Uncertainty principles compared for a quadratic potential with a 1/r³ core in three dimensions

A particle in three dimensions has H = −∇² + V with V = r²/2 + 1/(4r³) (ħ²/2m = 1). E₀ is its lowest energy. Find which inequalities for the kinetic energy T bound E₀, and how well.

Bounds are rounded outwards (lower ones down, upper ones up). Gaps and percentages come from the rounded numbers as printed.

The ground state has no node, so work among radial states. Here ∇²ψ = ψ″ + 2ψ′/r, with weight r².

The radial field r^q has divergence (q + 2)r^(q − 1), so Cauchy–Schwarz gives 4T⟨r^(2q)⟩ ≥ (q + 2)²⟨r^(q − 1)⟩². The power means ⟨r^k⟩^(1/k) grow with k.

Hardy, q = −1. T ≥ (1/4)⟨1/r²⟩, so H ≥ U = r²/2 + 1/(4r²) + 1/(4r³), and
  r³(U − 49/50) = r⁵/2 − 49r³/50 + r/4 + 1/4 = (r − 21/20)²(r³/2 + 68000r²/64827 + 6100r/9261 + 100/441) + 1367r⁴/1296540 + 3811r³/296352 ≥ 0
gives E₀ ≥ 49/50 = 0.98.

Coulomb, q = 0. With s = 1/⟨1/r⟩, T ≥ 1/s², while ⟨r²⟩ ≥ s² and ⟨1/r³⟩ ≥ 1/s³. So ⟨H⟩ ≥ F = s²/2 + 1/s² + 1/(4s³), and
  s³(F − 61/40) = s⁵/2 − 61s³/40 + s + 1/4 = s(s − 5/4)²(s²/2 + 5s/4 + 131/160) + (3/32)(s − 143/96)² + 4127/98304 ≥ 0
gives E₀ ≥ 61/40 > 1.52.

Heisenberg, q = 1. With s = √⟨r²⟩, T ≥ 9/(4s²), while ⟨r²⟩ = s² and ⟨1/r³⟩ ≥ 1/s³. So ⟨H⟩ ≥ F = s²/2 + 9/(4s²) + 1/(4s³), and
  s³(F − 35/16) = s⁵/2 − 35s³/16 + 9s/4 + 1/4 = s(s − 3/2)²(s²/2 + 3s/2 + 19/16) + (3/16)(s − 9/8)² + 13/1024 ≥ 0
gives E₀ ≥ 35/16 > 2.18.

Upper bound. The mean energy of any trial state is at least E₀. Take ψ = φ = r^(3/2) e^(−2r), so that ψ′/φ = 3/(2r) − 2. Averaging over the normalized φ², ⟨rⁿ⁺¹⟩/⟨rⁿ⟩ = (n + 6)/4, so ⟨1/r³⟩ = 16/15, ⟨1/r²⟩ = 4/5, ⟨1/r⟩ = 4/5 and ⟨r²⟩ = 21/8. Then
  kinetic = ⟨4 − 6/r + 9/(4r²)⟩ = 4 − 24/5 + 9/5 = 1
  potential = ⟨r²/2 + 1/(4r³)⟩ = 21/16 + 4/15 = 379/240
and E₀ ≤ 1 + 379/240 = 619/240 < 2.58.

So 2.18 ≤ E₀ ≤ 2.58, a gap of 22% of the zero-point energy (1.79). Numerically (uncertified) E₀ ≈ 2.533. On the same scale the lower bounds 0.98, 1.52 and 2.18 miss it by 87%, 57% and 20%, and the upper by 2.6%.